Two-electron density-matrix bounds for NF₂⁺ with N–F1 at 1.5 Å, (6e, 5o)

The model geometry is C2v, with these bond lengths in Å: each N–F 1.23. Angle: F1–N–F2 108°. From there N–F1 is set to 1.5 Å, the pieces moving rigidly. H is the Coulomb Hamiltonian of 6 electrons in the 5 natural orbitals of a ¹A′ CASSCF/cc-pVDZ solution, with 9 inner orbitals (9 a′) kept full. This finite model is defined by its integrals in double precision, and its lower bounds say nothing about the continuum.

Orbitals (Cs labels; main atomic weights):
1 (a″): π(N–F2); F2 2p 85%, N 2p 13%
2 (a″): π(N–F1); F1 2p 85%, N 2p 14%
3 (a′): σ(N–F1); F1 2p 60%, N 2p 36%
4 (a′): σ*(N–F1); N 2p 51%, F1 2p 35%
5 (a″): π*(N–F); N 2p 69%, F1 2p 13%

The determinant Φ with occupations |22200⟩ lies at −252.6593 hartree. E is H's lowest singlet eigenvalue, in millihartree (mEh) from there, and −E will be called the correlation energy. How closely does each positivity condition bound E, and what does it forbid?

Energy bounds are rounded outwards (lower ones down, upper ones up). The gaps and percentages that follow come from the printed numbers, and are rounded down where marked ≥.

⟨H⟩ is linear in the one- and two-electron density matrices (the moments), so its minimum under conditions that every state obeys is a lower bound, here certified in interval arithmetic. The minimizing moments are called the optimum. With annihilators a, occupations n = a†a and their total N, ⟨B†B⟩ ≥ 0 for any linear combination B of monomials aa (D), a†a† (Q) or a†a (G). For aaa (T1) or a†aa (T2), the three-electron terms cancel in ⟨B†B + BB†⟩ ≥ 0. The moments are spin-invariant, and obey the sum rules ⟨X(N − 6)⟩ = ⟨XS_z⟩ = 0 for X = 1 or a†a. So the 6 electrons form 6 singlet and 9 triplet pairs, and the 4 holes 3 and 3. The 106 distinct moments fill blocks of these sizes.
operators | A′ | A″
D, Q, spin 0 | 9 | 6
D, Q, spin 1 | 4 | 6
G, spin 0 | 13 | 12
G, spin 1 | 13 | 12
T1, spin 1/2 | 20 | 20
T1, spin 3/2 | 6 | 4
T2, spin 1/2 | 62 | 63
T2, spin 3/2 | 26 | 24

H couples Φ by V = 318 mEh to a function with occupations |21111⟩ that lies Δ = 1347 above it, so those two alone reach about Δ/2 − √(V² + Δ²/4) = −71. Full CI (28 ¹A′ functions) gives a state Ψ with the leading weights |22200⟩ 0.913, |21111⟩ 0.035, |22020⟩ 0.027, |20202⟩ 0.014, |02202⟩ 0.0042, |20112⟩ 0.0030 and occupations 1.991, 1.927, 1.903, 0.098, 0.082. Ψ proves E ≤ −131.69 and is numerically exact, so a lower bound's gap to that is its own slack. Among cheaper upper bounds, CISD (16 functions) gives −119.7 and CISDT (24 functions) gives −130.10.

In the ladder, Pauli caps each spin orbital at one electron. An eigenvalue is the least value of a condition's mean square over B with coefficients of norm 1, and the last column has those below −10⁻⁵ of the next two conditions, at each optimum.
conditions | E ≥ | gap | gap over −E | seconds | eigenvalues
D | −3393 | 3261.31 | 2477% | 0.01 | Q −2.0, G −6.0
D+Pauli | −2615 | 2483.31 | 1886% | 0.01 | Q −1.0, G −3.6
DQ | −509 | 377.31 | 287% | 0.01 | G −0.72, T1 −0.35
DG | −153.5 | 21.81 | 17% | 0.02 | Q −0.056, T1 −0.029
DQG | −138.53 | 6.84 | 5.2% | 0.02 | T1 −0.0037, T2 −0.0059
DQG+T1 | −137.27 | 5.58 | 4.2% | 0.04 | T2 −0.0041
DQG+T2 | −133.92 | 2.23 | 1.7% | 0.1 | –
DQG+T1+T2 | −133.92 | 2.23 | 1.7% | 0.1 | –

D alone lets orbital 1 [π(N–F2)] hold 2.91 electrons, and Pauli closes 24% of the D gap.

The D+Pauli optimum violates Q, for example on orbital 1 [π(N–F2)]. For B = a†₁↑a†₁↓, B†B = (1−n₁↑)(1−n₁↓) = 1 − n₁↑ − n₁↓ + n₁↑n₁↓ has the mean 0.004 in Ψ, but −0.944 in that optimum. In all, Q closes 85% of the D+Pauli gap. Imposing this inequality alone gives E ≥ −2024, or 28% of the gain from Q.

The DQ optimum violates G, for example on orbitals 2 [π(N–F1)], 3 [σ(N–F1)], 4 [σ*(N–F1)] and 5 [π*(N–F)]. Take B₁ = a†₄↓a₃↓, B₂ = a†₅↓a₂↓ and B₃ = a†₃↑a₄↑.
rounded mean of | Ψ | DQ
B₁†B₁ = n₃↓(1−n₄↓) = n₃↓ − n₃↓n₄↓ | 0.950 | 0.807
B₂†B₂ = n₂↓(1−n₅↓) = n₂↓ − n₂↓n₅↓ | 0.958 | 0.774
B₃†B₃ = (1−n₃↑)n₄↑ = n₄↑ − n₃↑n₄↑ | 0.048 | 0.193
B₁†B₂ = a†₃↓a₄↓a†₅↓a₂↓ = −a†₃↓a†₅↓a₄↓a₂↓ | −0.030 | −0.020
B₁†B₃ = a†₃↓a₄↓a†₃↑a₄↑ = a†₃↑a†₃↓a₄↓a₄↑ | −0.160 | −0.394
B₂†B₃ = a†₂↓a₅↓a†₃↑a₄↑ = −a†₂↓a†₃↑a₅↓a₄↑ | 0.100 | 0.373
For B = B₁ − B₂ + 2B₃, the last column gives ⟨B†B⟩ = 0.807 + 0.774 + 4×0.193 + 2×0.020 − 4×0.394 − 4×0.373 = −0.675, against 1.120 in Ψ. In all, G closes 98% of the DQ gap. Imposing this 3×3 block alone gives E ≥ −483, or 7.0% of the gain from G. All of G on these 4 orbitals gives E ≥ −154.4, or 96% of that gain.

The DG optimum violates Q, for example on orbitals 1 [π(N–F2)] and 5 [π*(N–F)]. Take B₁ = a†₅↑a†₅↓ and B₂ = a†₁↑a†₁↓.
rounded mean of | Ψ | DG
B₁†B₁ = (1−n₅↑)(1−n₅↓) = 1 − n₅↑ − n₅↓ + n₅↑n₅↓ | 0.941 | 0.916
B₂†B₂ = (1−n₁↑)(1−n₁↓) = 1 − n₁↑ − n₁↓ + n₁↑n₁↓ | 0.004 | 0.004
B₁†B₂ = a₅↓a₅↑a†₁↑a†₁↓ = a†₁↑a†₁↓a₅↓a₅↑ | −0.064 | −0.134
For B = B₁ + 5B₂, the last column gives ⟨B†B⟩ = 0.916 + 25×0.004 − 10×0.134 = −0.324, against 0.401 in Ψ. In all, Q closes 69% of the DG gap. Imposing this 2×2 block alone gives E ≥ −148.02, or 37% of the gain from Q. All of Q on these 2 orbitals gives E ≥ −142.53, or 73% of that gain.

The DQG optimum violates T1, for example on orbitals 2 [π(N–F1)], 3 [σ(N–F1)] and 4 [σ*(N–F1)]. Take B₁ = a₄↓a₃↑a₂↑ and B₂ = a₄↑a₃↑a₂↓ (braces are anticommutators).
rounded mean of | Ψ | DQG
{B₁†, B₁} = n₂↑n₃↑n₄↓ + (1−n₂↑)(1−n₃↑)(1−n₄↓) = 1 − n₂↑ − n₃↑ − n₄↓ + n₂↑n₃↑ + n₂↑n₄↓ + n₃↑n₄↓ | 0.0144 | 0.0139
{B₂†, B₂} = n₂↓n₃↑n₄↑ + (1−n₂↓)(1−n₃↑)(1−n₄↑) | 0.0012 | 0.0022
{B₁†, B₂} = [n₃↑ + (1−n₃↑)]a†₂↑a†₄↓a₄↑a₂↓ = a†₂↑a†₄↓a₄↑a₂↓ | 0.0039 | 0.0064
In the last column the cross term's size exceeds the Cauchy–Schwarz limit √(0.0139×0.0022) = 0.0055. For B = B₁ − 2B₂, ⟨B†B + BB†⟩ = 0.0139 + 4×0.0022 − 4×0.0064 = −0.0029, against 0.0036 in Ψ. In all, T1 closes 18% of the DQG gap. Imposing this 2×2 block alone gives E ≥ −138.51, or 1.6% of the gain from T1. All of T1 on these 3 orbitals gives E ≥ −138.49, or 3.2% of that gain.

The DQG optimum violates T2, for example on orbitals 2 [π(N–F1)], 3 [σ(N–F1)], 4 [σ*(N–F1)] and 5 [π*(N–F)]. Take B₁ = a†₂↓a₅↑a₃↑ and B₂ = a†₅↓a₅↑a₄↑.
rounded mean of | Ψ | DQG
{B₁†, B₁} = (1−n₂↓)n₃↑n₅↑ + n₂↓(1−n₃↑)(1−n₅↑) = n₂↓ − n₂↓n₃↑ − n₂↓n₅↑ + n₃↑n₅↑ | 0.0427 | 0.0497
{B₂†, B₂} = n₄↑n₅↑(1−n₅↓) + (1−n₄↑)(1−n₅↑)n₅↓ | 0.0135 | 0.0125
{B₁†, B₂} = [n₅↑ + (1−n₅↑)]a†₃↑a†₅↓a₄↑a₂↓ = a†₃↑a†₅↓a₄↑a₂↓ | 0.0236 | 0.0265
In the last column the cross term's size exceeds the Cauchy–Schwarz limit √(0.0497×0.0125) = 0.0249. For B = B₁ − 2B₂, ⟨B†B + BB†⟩ = 0.0497 + 4×0.0125 − 4×0.0265 = −0.0063, against 0.0023 in Ψ. In all, T2 closes 67% of the DQG gap. Imposing this 2×2 block alone gives E ≥ −138.39, or 3.0% of the gain from T2. All of T2 on these 4 orbitals gives E ≥ −136.98, or 34% of that gain.

The DQG+T1 optimum violates T2, for example on orbitals 1 [π(N–F2)] and 2 [π(N–F1)]. For B = a†₁↓a₂↑a₁↑, {B†, B} = n₁↑(1−n₁↓)n₂↑ + (1−n₁↑)n₁↓(1−n₂↑) = n₁↓ − n₁↑n₁↓ + n₁↑n₂↑ − n₁↓n₂↑ has the mean 0.00004 in Ψ, but −0.00004 in that optimum. In all, T2 closes 60% of the DQG+T1 gap. Imposing this inequality alone gains next to nothing. All of T2 on these 2 orbitals gains next to nothing.

The optima's moments, here and above, are uncertified. In this selection, n with no arrow counts both spins, and S is an orbital's spin.
rounded mean of | Ψ | DQG+T1+T2 | DQG+T1 | DQG | DQ
n₁ | 1.991 | 1.991 | 1.991 | 1.991 | 1.988
n₂ | 1.927 | 1.917 | 1.914 | 1.912 | 1.560
n₃ | 1.903 | 1.897 | 1.890 | 1.889 | 1.615
n₄ | 0.098 | 0.103 | 0.111 | 0.114 | 0.385
n₅ | 0.082 | 0.092 | 0.094 | 0.095 | 0.451
a†₄↑a†₄↓a₃↓a₃↑ | −0.160 | −0.162 | −0.171 | −0.174 | −0.394
a†₅↑a†₅↓a₂↓a₂↑ | −0.116 | −0.119 | −0.124 | −0.128 | −0.315
a†₅↑a†₅↓a₁↓a₁↑ | −0.064 | −0.064 | −0.064 | −0.066 | −0.023
S₃·S₄ | −0.027 | −0.027 | −0.031 | −0.031 | 0.000
S₂·S₅ | −0.026 | −0.029 | −0.031 | −0.029 | −0.113

So −133.92 ≤ E ≤ −131.69. CISD provably holds at least 119.7/138.53 ≥ 86.4% of the correlation energy by DQG, and 119.7/133.92 ≥ 89.3% by DQG+T1+T2.